Glauber dynamics of the Ising antiferromagnet on the breathing kagome lattice

Every site of the breathing kagome lattice (each site has 2 up-triangle bonds and 2 down-triangle bonds) has a spin + or −. A configuration's weight has a factor 9/10 per up-triangle bond with equal spins and 2/5 per down-triangle bond with equal spins. At rate 1 each site is redrawn given the rest. Bound the generator's least nonzero decay rate Δ, for all large periodic systems whose sides are multiples of 6 cells.

All bounds and ranges are rounded outwards (lower limits down, upper ones up). The percentage width comes from the printed bounds.

Dobrushin's bound. A one-site difference between two coupled copies heals at rate 1. It spreads to a neighbour no faster than its influence, the total variation by which it changes that neighbour's law. So Δ ≥ 1 − Σ influence. Throughout, outside neighbours are treated as independent, even if shared or adjacent, which only adds cases. A site's law, as one neighbour (the partner) changes, with one row for each value of its odds:
other neighbours | odds +:− without the partner | P(+) if the partner is +, − | influence (decimals rounded up)
up-triangle bond:
up-triangle +, down-triangle ++ | 18:125 | 81/706, 4/29 | 475/20474
up-triangle +, down-triangle +− | 9:10 | 81/181, 1/2 | 19/362
up-triangle +, down-triangle −− | 45:8 | 81/97, 25/29 | 76/2813
up-triangle −, down-triangle ++ | 8:45 | 4/29, 16/97 | 76/2813
up-triangle −, down-triangle +− | 10:9 | 1/2, 100/181 | 19/362
up-triangle −, down-triangle −− | 125:18 | 25/29, 625/706 | 475/20474
down-triangle bond:
up-triangle ++, down-triangle + | 81:250 | 81/706, 81/181 | 0.3328
up-triangle ++, down-triangle − | 81:40 | 81/181, 81/97 | 0.3876
up-triangle +−, down-triangle + | 2:5 | 4/29, 1/2 | 21/58
up-triangle +−, down-triangle − | 5:2 | 1/2, 25/29 | 21/58
up-triangle −−, down-triangle + | 40:81 | 16/97, 100/181 | 0.3876
up-triangle −−, down-triangle − | 250:81 | 100/181, 625/706 | 0.3328
With the largest influences rounded up, 1 − (2·19/362 + 2·0.3876) gives Δ ≥ 0.119.

Pairs. Minus the generator is a sum H of projectors hₓ = 1 − (conditional average over site x), which commute unless adjacent, so H² ≥ H + Σ{h,h′} over bonds. Also {h,h′} ≥ −c(h + h′), with c the two sites' maximal correlation given the rest. The largest distinct values:
bond | their odds without each other | joint weights | c²
up-triangle | 9:10, 9:10 | [[81,100], [100,100]] | 1900²/(181·200·181·200) = 361/131044
down-triangle | 81:40, 81:40 | [[6561,8100], [8100,1600]] | 0.1502
So the largest c on each bond equals the largest influence, and this gains nothing on Dobrushin.

The coefficient of h may depend on the other sites, which h leaves alone. An exact check shows {h,h′} + ah + a′h′ ≥ 0 with these a, listed by the site's odds without its partner, for partner +, −:
down-triangle bond: 81:250 → 0.387, 0.322; 250:81 → 0.322, 0.387; 81:40 → 0.394, 0.384; 2:5 → 0.381, 0.357; 5:2 → 0.357, 0.381; 40:81 → 0.384, 0.394
up-triangle bond: 18:125 → 0.024, 0.024; 45:8 → 0.026, 0.035; 125:18 → 0.024, 0.024; 9:10 → 0.053, 0.053; 10:9 → 0.053, 0.053; 8:45 → 0.035, 0.026
Over its bonds, a site's a add up, for example, to 0.322 + 0.394 + 2·0.053 = 0.822 amid up-triangle ++, down-triangle +−; 2·0.384 + 2·0.026 = 0.82 amid up-triangle ++, down-triangle −−; 2·0.381 + 0.024 + 0.035 = 0.821 amid up-triangle +−, down-triangle ++; 0.357 + 0.357 + 0.053 + 0.053 = 0.82 amid up-triangle +−, down-triangle +−; 2·0.381 + 0.035 + 0.024 = 0.821 amid up-triangle +−, down-triangle −−; 2·0.384 + 2·0.026 = 0.82 amid up-triangle −−, down-triangle ++; 0.322 + 0.394 + 2·0.053 = 0.822 amid up-triangle −−, down-triangle +−. The largest possible sum is 0.822, so Δ ≥ 0.178.

Clusters. A semidefinite program shares the products in H² among the bonds and the connected sets of k sites, so that each set's Σb{h,h′} + Σah is ≥ 0 for every boundary. Then Δ ≥ 1 − Σa, summed over the sets that contain a site.
k | shapes | boundary cases | Δ ≥ (each a constant) | Δ ≥ (each a depends on the neighbours) | unknowns in the latter | seconds
2 | 2 | 42 | 0.119 | 0.180 | 24 | 0.02
3 | 3 | 206 | 0.583 | 0.5899 | 87 | 0.2
4 | 4 | 786 | 0.586 | 0.5912 | 168 | 6
Without the positive products of non-neighbours, k = 4 gives 0.5899.

Upper bound. Δ ≤ ⟨H²⟩/⟨H⟩ for any test function. Take Σεₓuₓ, with u = 1, −1 on +, − and ε having phases in multiples of π/3 whose differences have mean cosine −1/2 on up-triangle bonds and −1/2 on down-triangle bonds (averaging over the pattern's symmetric images gives every such bond that mean). With dₓ = hₓuₓ, the ratio is 1 + 2Σ_bonds Re(ε*ε′)⟨dd′⟩/Σ_sites |ε|²⟨d²⟩. Each average lies between its extremes over all boundary conditions of a surrounding patch:
patch | ⟨d²⟩ | ⟨dd′⟩ up-triangle | ⟨dd′⟩ down-triangle | Δ ≤
7 sites (0.02 s) | 0.798 to 0.807 | 0.0336 to 0.0344 | 0.287 to 0.292 | 0.603
10 sites (0.03 s) | 0.801 to 0.807 | 0.0338 to 0.0343 | 0.287 to 0.291 | 0.603
14 sites (0.04 s) | 0.802 to 0.805 | 0.0339 to 0.0343 | 0.289 to 0.291 | 0.5989
20 sites (0.6 s) | 0.8033 to 0.8042 | 0.034 to 0.0342 | 0.2895 to 0.2898 | 0.5978
Per cell, the last is 1 + (−3·0.034 − 3·0.2895)/(3·0.8042). So 0.5912 ≤ Δ ≤ 0.5978, a width of 1.1% of the upper bound.